Onsager's bound for V¹⁵⁺

In atomic units and in the continuum, eight electrons around a fixed charge 23 have H = Σ (pᵢ²/2 − 23/rᵢ) + Σ 1/rᵢⱼ, with 28 pairs. Bound the lowest energy E.

Final and intermediate bounds are rounded outwards (lower ones down, upper ones up), with their coefficients rounded in the safe direction. Gaps and percentages come from the printed numbers.

1. Bare shells. The repulsion is positive and can be dropped. The levels −529/(2n²), with 2n² places each, fill as 2, 6, so E ≥ −(529/2)·(2 + 6/4) = −3703/4 ≥ −925.8.

2. Screened shells. Let v = δ/(e^(δr) − 1). Lowering the centrifugal 1/r² to v² + δv makes −23v solvable (Eckart), with levels −(23/n − nδ/2)²/2 for all ℓ < n. Once n²δ ≥ 46 a level counts as 0, which is higher. Their filled sum is at least
S = −(23 − δ/2)² − 3(23/2 − δ)² = −3703/4 + 92δ − 13δ²/4.
A cloud with potential Q(1/r − v) turns p²/2 − 23/r into Q/23 of the screened operator plus 1 − Q/23 of the bare one, and each is filled separately.

3. Onsager's inequality. The kernel (1 − e^(−μr))/r < 1/r is positive definite, and completing its square about a potential u(r)/r with u(0) = 0 gives Σ 1/rᵢⱼ ≥ Σ u(rᵢ)/rᵢ − ½∫(u′² + u″²/μ²)dr − 4μ. For u = Q(1 − rv) the integral term is Q²(δ + δ³/(5μ²))(15 − π²)/36, and (15 − π²)/36 < 1/7. The best μ/δ is near (Q²/70)^(1/3). Here and below, the rows show the best Q from a scan of integers, and a few others.
Q = 4, μ = 0.61δ: E ≥ (4/23)S − (19/23)·925.8 − (16/7 + 16/(35·0.61²) + 8·0.61/2)δ ≥ −925.8 + 10.04δ − 0.5653δ², at least −881.3 for δ = 8.9.
Q = 6, μ = 0.8δ: E ≥ (6/23)S − (17/23)·925.8 − (36/7 + 36/(35·0.8²) + 8·0.8/2)δ ≥ −925.8 + 14.05δ − 0.8479δ², at least −867.6 for δ = 8.3.
Q = 8, μ = 0.97δ: E ≥ (8/23)S − (15/23)·925.8 − (64/7 + 64/(35·0.97²) + 8·0.97/2)δ ≥ −925.8 + 17.03δ − 1.131δ², at least −861.7 for δ = 7.5.
Q = 9, μ = δ: E ≥ (9/23)S − (14/23)·925.8 − (81/7 + 81/(35·1²) + 8·1/2)δ ≥ −925.8 + 18.11δ − 1.272δ², at least −861.4 for δ = 7.1.

4. A trial state. For this bound, take the filling 1s² 2p⁶, which needn't be the atom's own. Average over determinants and drop exchange. By Newton's theorem each pair repels by at most ⟨1/r⟩ of its later member, so each subshell sees a point charge Z* and can be hydrogenic. Within a nodeless one there is a further factor 1 − C(4n, 2n)/16ⁿ, at most 5/8 for 1s and 0.73 for 2p.
1s²: Z* = 23 − 5/16 = 22.6875, energy −2·22.6875²/2 ≤ −514.7
2p⁶: Z* = 23 − 2 − 2.5·0.73 = 19.175, energy −6·19.175²/8 ≤ −275.7
The sum gives E ≤ −790.4.

Result: −861.4 ≤ E ≤ −790.4. Relative to the trial state's total binding, 790.4, the gaps are 17.1% (no repulsion) and 9.0% (Onsager). Screening with Q = 9 closes 47.6% of the first gap.

Uncertified slack: at Q = 9 and δ = 7.1 the true one-particle levels are 1s² −235.00, 2s² −43.53, 2p⁴ −42.15. They sum to about −725.7, against (9/23)S − (14/23)·925.8 ≈ −734.3, so step 2 loses 8.6. A numerical mean field with exchange gives −803.0, which is 12.6 below the trial bound. That leaves 49.8 of the gap 71 to Onsager's step and that estimate's own error.

Rescaling step 1 shows that a state with kinetic energy T has a nuclear attraction of at most 2√(925.8T). In the state of energy E, T = −E ≥ 790.4 by the virial theorem, and the repulsion is the attraction less 2T. That falls with T here, so ⟨Σ 1/rᵢⱼ⟩ ≤ 2√(925.8·790.4) − 2·790.4 ≤ 131.

Second case. Onsager's bound for Cu²¹⁺. Eight electrons around a fixed charge 29 have H = Σ (pᵢ²/2 − 29/rᵢ) + Σ 1/rᵢⱼ, with 28 pairs.

1. Bare shells. The levels −841/(2n²), with 2n² places each, fill as 2, 6, so E ≥ −(841/2)·(2 + 6/4) = −5887/4 ≥ −1471.8.

2. Screened shells. Their filled sum is at least
S = −(29 − δ/2)² − 3(29/2 − δ)² = −5887/4 + 116δ − 13δ²/4.

3. Onsager's inequality. The kernel (1 − e^(−μr))/r < 1/r is positive definite, and completing its square about a potential u(r)/r with u(0) = 0 gives Σ 1/rᵢⱼ ≥ Σ u(rᵢ)/rᵢ − ½∫(u′² + u″²/μ²)dr − 4μ. The best μ/δ is near (Q²/70)^(1/3).
Q = 4, μ = 0.61δ: E ≥ (4/29)S − (25/29)·1471.8 − (16/7 + 16/(35·0.61²) + 8·0.61/2)δ ≥ −1471.8 + 10.04δ − 0.4483δ², at least −1415.7 for δ = 11.
Q = 6, μ = 0.8δ: E ≥ (6/29)S − (23/29)·1471.8 − (36/7 + 36/(35·0.8²) + 8·0.8/2)δ ≥ −1471.8 + 14.05δ − 0.6725δ², at least −1398.6 for δ = 10.
Q = 8, μ = 0.97δ: E ≥ (8/29)S − (21/29)·1471.8 − (64/7 + 64/(35·0.97²) + 8·0.97/2)δ ≥ −1471.8 + 17.03δ − 0.8966δ², at least −1391.0 for δ = 9.5.
Q = 9, μ = δ: E ≥ (9/29)S − (20/29)·1471.8 − (81/7 + 81/(35·1²) + 8·1/2)δ ≥ −1471.8 + 18.11δ − 1.009δ², at least −1390.6 for δ = 9.

4. A trial state.
1s²: Z* = 29 − 5/16 = 28.6875, energy −2·28.6875²/2 ≤ −822.9
2p⁶: Z* = 29 − 2 − 2.5·0.73 = 25.175, energy −6·25.175²/8 ≤ −475.3
The sum gives E ≤ −1298.2.

Result: −1390.6 ≤ E ≤ −1298.2. Relative to the trial state's total binding, 1298.2, the gaps are 13.4% (no repulsion) and 7.1% (Onsager). Screening with Q = 9 closes 46.8% of the first gap.

Uncertified slack: at Q = 9 and δ = 9 the true one-particle levels are 1s² −383.13, 2s² −76.48, 2p⁴ −74.72. They sum to about −1218.1, against (9/29)S − (20/29)·1471.8 ≈ −1229.5, so step 2 loses 11.4. A numerical mean field with exchange gives −1314.9, which is 16.7 below the trial bound. That leaves 64.3 of the gap 92.4 to Onsager's step and that estimate's own error.

Rescaling step 1 shows that a state with kinetic energy T has a nuclear attraction of at most 2√(1471.8T). In the state of energy E, T = −E ≥ 1298.2 by the virial theorem, and the repulsion is the attraction less 2T. That falls with T here, so ⟨Σ 1/rᵢⱼ⟩ ≤ 2√(1471.8·1298.2) − 2·1298.2 ≤ 169.

Third case. Onsager's bound for Te⁴⁴⁺. Eight electrons around a fixed charge 52 have H = Σ (pᵢ²/2 − 52/rᵢ) + Σ 1/rᵢⱼ, with 28 pairs.

1. Bare shells. The levels −1352/n², with 2n² places each, fill as 2, 6, so E ≥ −1352·(2 + 6/4) = −4732.

2. Screened shells. Their filled sum is at least
S = −(52 − δ/2)² − 3(26 − δ)² = −4732 + 208δ − 13δ²/4.

3. One kernel for everything. The kernel w = 1/r − v has a positive Fourier transform (Mathieu's inequality), and w(0) = δ/2. So the w-energy of 8 unit charges and a central −Q, self-energies included, isn't negative: Σ 1/rᵢⱼ ≥ QΣ w(rᵢ) − (8 + Q²)δ/4.
Q = 4: E ≥ (1/13)S − (12/13)·4732 − (8/4 + 16/4)δ ≥ −4732 + 10δ − 0.25δ², at least −4632 for δ = 20.
Q = 6: E ≥ (3/26)S − (23/26)·4732 − (8/4 + 36/4)δ ≥ −4732 + 13δ − 0.375δ², at least −4619.4 for δ = 17.
Q = 8: E ≥ (2/13)S − (11/13)·4732 − (8/4 + 64/4)δ ≥ −4732 + 14δ − 0.5δ², at least −4634 for δ = 14.

4. Onsager's inequality. The kernel (1 − e^(−μr))/r < 1/r is positive definite, and completing its square about a potential u(r)/r with u(0) = 0 gives Σ 1/rᵢⱼ ≥ Σ u(rᵢ)/rᵢ − ½∫(u′² + u″²/μ²)dr − 4μ. The best μ/δ is near (Q²/70)^(1/3).
Q = 4, μ = 0.61δ: E ≥ (1/13)S − (12/13)·4732 − (16/7 + 16/(35·0.61²) + 8·0.61/2)δ ≥ −4732 + 10.04δ − 0.25δ², at least −4631.2 for δ = 20.
Q = 6, μ = 0.8δ: E ≥ (3/26)S − (23/26)·4732 − (36/7 + 36/(35·0.8²) + 8·0.8/2)δ ≥ −4732 + 14.05δ − 0.375δ², at least −4600.5 for δ = 19.
Q = 8, μ = 0.97δ: E ≥ (2/13)S − (11/13)·4732 − (64/7 + 64/(35·0.97²) + 8·0.97/2)δ ≥ −4732 + 17.03δ − 0.5δ², at least −4587.0 for δ = 17.
Q = 9, μ = δ: E ≥ (9/52)S − (43/52)·4732 − (81/7 + 81/(35·1²) + 8·1/2)δ ≥ −4732 + 18.11δ − 0.5625δ², at least −4586.3 for δ = 16.

5. A trial state.
1s²: Z* = 52 − 5/16 = 51.6875, energy −2·51.6875²/2 ≤ −2671.5
2p⁶: Z* = 52 − 2 − 2.5·0.73 = 48.175, energy −6·48.175²/8 ≤ −1740.6
The sum gives E ≤ −4412.1.

Result: −4586.3 ≤ E ≤ −4412.1. Relative to the trial state's total binding, 4412.1, the gaps are 7.3% (no repulsion), 4.7% (Onsager, one kernel) and 3.9% (Onsager). Screening with Q = 9 closes 45.5% of the first gap.

Uncertified slack: at Q = 9 and δ = 16 the true one-particle levels are 1s² −1285.51, 2s² −286.73, 2p⁴ −283.61. They sum to about −4278.9, against (9/52)S − (43/52)·4732 ≈ −4300.0, so step 2 loses 21.1. A numerical mean field with exchange gives −4444.5, which is 32.4 below the trial bound. That leaves 120.7 of the gap 174.2 to Onsager's step and that estimate's own error.

A hole in the bare 1s orbital sends a particle to n ≥ 2 and raises the sum in step 1 by at least 1014. So the lowest state has on average at most (4732 − 4412.1)/1014 ≤ 0.32 such holes.